Positive operators on three qubits: is (A + B)² ≥ A²?

X, Y, Z are Pauli matrices, and a string is a product of them. Show that A and B are nonnegative, and decide whether (A + B)² ≥ A², as it would be for numbers.
  (a) A = 6 + 3X₁X₂ − 3Z₁X₂ − 4Y₂Y₃; B = 5 − 3X₂ − 2Z₃
  (b) A = 6 − X₁X₂ − 3Z₁X₂ − 4Y₂Y₃; B = 5 + X₂ + 4Z₃
  (c) A = 4 + 2X₁X₂ + Z₁X₂ + 3Y₂Y₃; B = 7 − 3X₂ − 4Z₃
  (d) A = 3 − 2X₁X₂ − Z₁X₂ + Y₂Y₃; B = 5 − 3X₂ − 2Z₃

Bounds are rounded outwards (lower ones down, upper ones up).

(a) A sum Σ aP of mutually anticommuting strings squares to Σ a², so it is at least −√(Σ a²). Splitting the terms into such groups,
  3X₁X₂ − 3Z₁X₂ − 4Y₂Y₃ ≥ −√(9 + 9 + 16) = −√34
and A ≥ 6 − √34 ≥ 0.16. Likewise
  −3X₂ − 2Z₃ ≥ −5 (term by term)
and B ≥ 0. If A and B commuted, that would settle it. But AB − BA = −24iZ₂Y₃ + 16iY₂X₃.

Anticommuting pairs drop out of the symmetric product: AB + BA = 60 − 18X₁ − 12X₁X₂Z₃ + 30X₁X₂ + 18Z₁ + 12Z₁X₂Z₃ − 30Z₁X₂ − 40Y₂Y₃ − 36X₂ − 24Z₃, and B² = 38 + 12X₂Z₃ − 30X₂ − 20Z₃. The question is whether M = (A + B)² − A² = AB + BA + B² = 98 + 2H is nonnegative, where H = −9X₁ − 6X₁X₂Z₃ + 15X₁X₂ + 9Z₁ + 6Z₁X₂Z₃ − 15Z₁X₂ − 20Y₂Y₃ − 33X₂ − 22Z₃ + 6X₂Z₃.

Take these blocks side by side (unnormalized, with Z = 1 on ↑):
  |↑⟩ + 2|↓⟩ on site 1, with ⟨X₁⟩ = 4/5, ⟨Z₁⟩ = −3/5
  4|↑↑⟩ + |↑↓⟩ + 4|↓↑⟩ − |↓↓⟩ on sites 2 and 3, with ⟨X₂⟩ = ⟨Z₃⟩ = 15/17, ⟨X₂Z₃⟩ = 1, ⟨Y₂Y₃⟩ = 8/17
A term's mean is the product of its parts' means in the blocks. This gives ⟨H⟩ = −9·(4/5) − 6·(4/5) + 15·(4/5)·(15/17) + 9·(−3/5) + 6·(−3/5) − 15·(−3/5)·(15/17) − 20·(8/17) − 33·(15/17) − 22·(15/17) + 6 = −925/17 ≤ −54.4117. Then ⟨M⟩ = 98 + 2·(−925/17) = −184/17 ≤ −10.8235, so the inequality is false. M's least eigenvalue (uncertified) is about −10.952.

(b) Grouping the terms,
  −X₁X₂ − 3Z₁X₂ − 4Y₂Y₃ ≥ −√(1 + 9 + 16) = −√26
and A ≥ 6 − √26 ≥ 0.90. Likewise
  X₂ + 4Z₃ ≥ −5 (term by term)
and B ≥ 0. But AB − BA = 8iZ₂Y₃ − 32iY₂X₃.

Now AB + BA = 60 − 2X₁ − 8X₁X₂Z₃ − 10X₁X₂ − 6Z₁ − 24Z₁X₂Z₃ − 30Z₁X₂ − 40Y₂Y₃ + 12X₂ + 48Z₃, and B² = 42 + 8X₂Z₃ + 10X₂ + 40Z₃. The question is whether M = AB + BA + B² = 102 + 2H is nonnegative, where H = −X₁ − 4X₁X₂Z₃ − 5X₁X₂ − 3Z₁ − 12Z₁X₂Z₃ − 15Z₁X₂ − 20Y₂Y₃ + 11X₂ + 44Z₃ + 4X₂Z₃.

Take these blocks side by side:
  |↑⟩ on site 1, with ⟨X₁⟩ = 0, ⟨Z₁⟩ = 1
  |↑↑⟩ + 4|↑↓⟩ + |↓↑⟩ − 4|↓↓⟩ on sites 2 and 3, with ⟨X₂⟩ = ⟨Z₃⟩ = −15/17, ⟨X₂Z₃⟩ = 1, ⟨Y₂Y₃⟩ = 8/17
This gives ⟨H⟩ = −3 − 12 − 15·(−15/17) − 20·(8/17) + 11·(−15/17) + 44·(−15/17) + 4 = −947/17 ≤ −55.7058. Then ⟨M⟩ = 102 + 2·(−947/17) = −160/17 ≤ −9.4117, so the inequality is false. M's least eigenvalue is about −9.617.

(c) Grouping the terms,
  2X₁X₂ + Z₁X₂ + 3Y₂Y₃ ≥ −√(4 + 1 + 9) = −√14
and A ≥ 4 − √14 ≥ 0.25. Likewise
  −3X₂ − 4Z₃ ≥ −7 (term by term)
and B ≥ 0. But AB − BA = 18iZ₂Y₃ − 24iY₂X₃.

Now AB + BA = 56 − 12X₁ − 16X₁X₂Z₃ + 28X₁X₂ − 6Z₁ − 8Z₁X₂Z₃ + 14Z₁X₂ + 42Y₂Y₃ − 24X₂ − 32Z₃, and B² = 74 + 24X₂Z₃ − 42X₂ − 56Z₃. The question is whether M = AB + BA + B² = 130 + 2H is nonnegative, where H = −6X₁ − 8X₁X₂Z₃ + 14X₁X₂ − 3Z₁ − 4Z₁X₂Z₃ + 7Z₁X₂ + 21Y₂Y₃ − 33X₂ − 44Z₃ + 12X₂Z₃.

Take these blocks side by side:
  2|↑⟩ + |↓⟩ on site 1, with ⟨X₁⟩ = 4/5, ⟨Z₁⟩ = 3/5
  6|↑↑⟩ − |↑↓⟩ + 6|↓↑⟩ + |↓↓⟩ on sites 2 and 3, with ⟨X₂⟩ = ⟨Z₃⟩ = 35/37, ⟨X₂Z₃⟩ = 1, ⟨Y₂Y₃⟩ = −12/37
This gives ⟨H⟩ = −6·(4/5) − 8·(4/5) + 14·(4/5)·(35/37) − 3·(3/5) − 4·(3/5) + 7·(3/5)·(35/37) + 21·(−12/37) − 33·(35/37) − 44·(35/37) + 12 ≤ −68.4810. Then ⟨M⟩ ≤ 130 + 2·(−68.481) = −6.962, so the inequality is false. M's least eigenvalue is about −6.989.

(d) Grouping the terms,
  −2X₁X₂ − Z₁X₂ + Y₂Y₃ ≥ −√(4 + 1 + 1) = −√6
and A ≥ 3 − √6 ≥ 0.55. Likewise
  −3X₂ − 2Z₃ ≥ −5 (term by term)
and B ≥ 0. But AB − BA = 6iZ₂Y₃ − 4iY₂X₃.

Now AB + BA = 30 + 12X₁ + 8X₁X₂Z₃ − 20X₁X₂ + 6Z₁ + 4Z₁X₂Z₃ − 10Z₁X₂ + 10Y₂Y₃ − 18X₂ − 12Z₃, and B² = 38 + 12X₂Z₃ − 30X₂ − 20Z₃. The question is whether M = AB + BA + B² = 68 + 2H is nonnegative, where H = 6X₁ + 4X₁X₂Z₃ − 10X₁X₂ + 3Z₁ + 2Z₁X₂Z₃ − 5Z₁X₂ + 5Y₂Y₃ − 24X₂ − 16Z₃ + 6X₂Z₃.

Take these blocks side by side:
  |↑⟩ − |↓⟩ on site 1, with ⟨X₁⟩ = −1, ⟨Z₁⟩ = 0
  7|↑↑⟩ − |↑↓⟩ + 7|↓↑⟩ + |↓↓⟩ on sites 2 and 3, with ⟨X₂⟩ = ⟨Z₃⟩ = 24/25, ⟨X₂Z₃⟩ = 1, ⟨Y₂Y₃⟩ = −7/25
This gives ⟨H⟩ = 6·(−1) + 4·(−1) − 10·(−1)·(24/25) + 5·(−7/25) − 24·(24/25) − 16·(24/25) + 6 = −171/5 = −34.2. Then ⟨M⟩ = 68 + 2·(−34.2) = −0.4, so the inequality is false. M's least eigenvalue is about −0.861.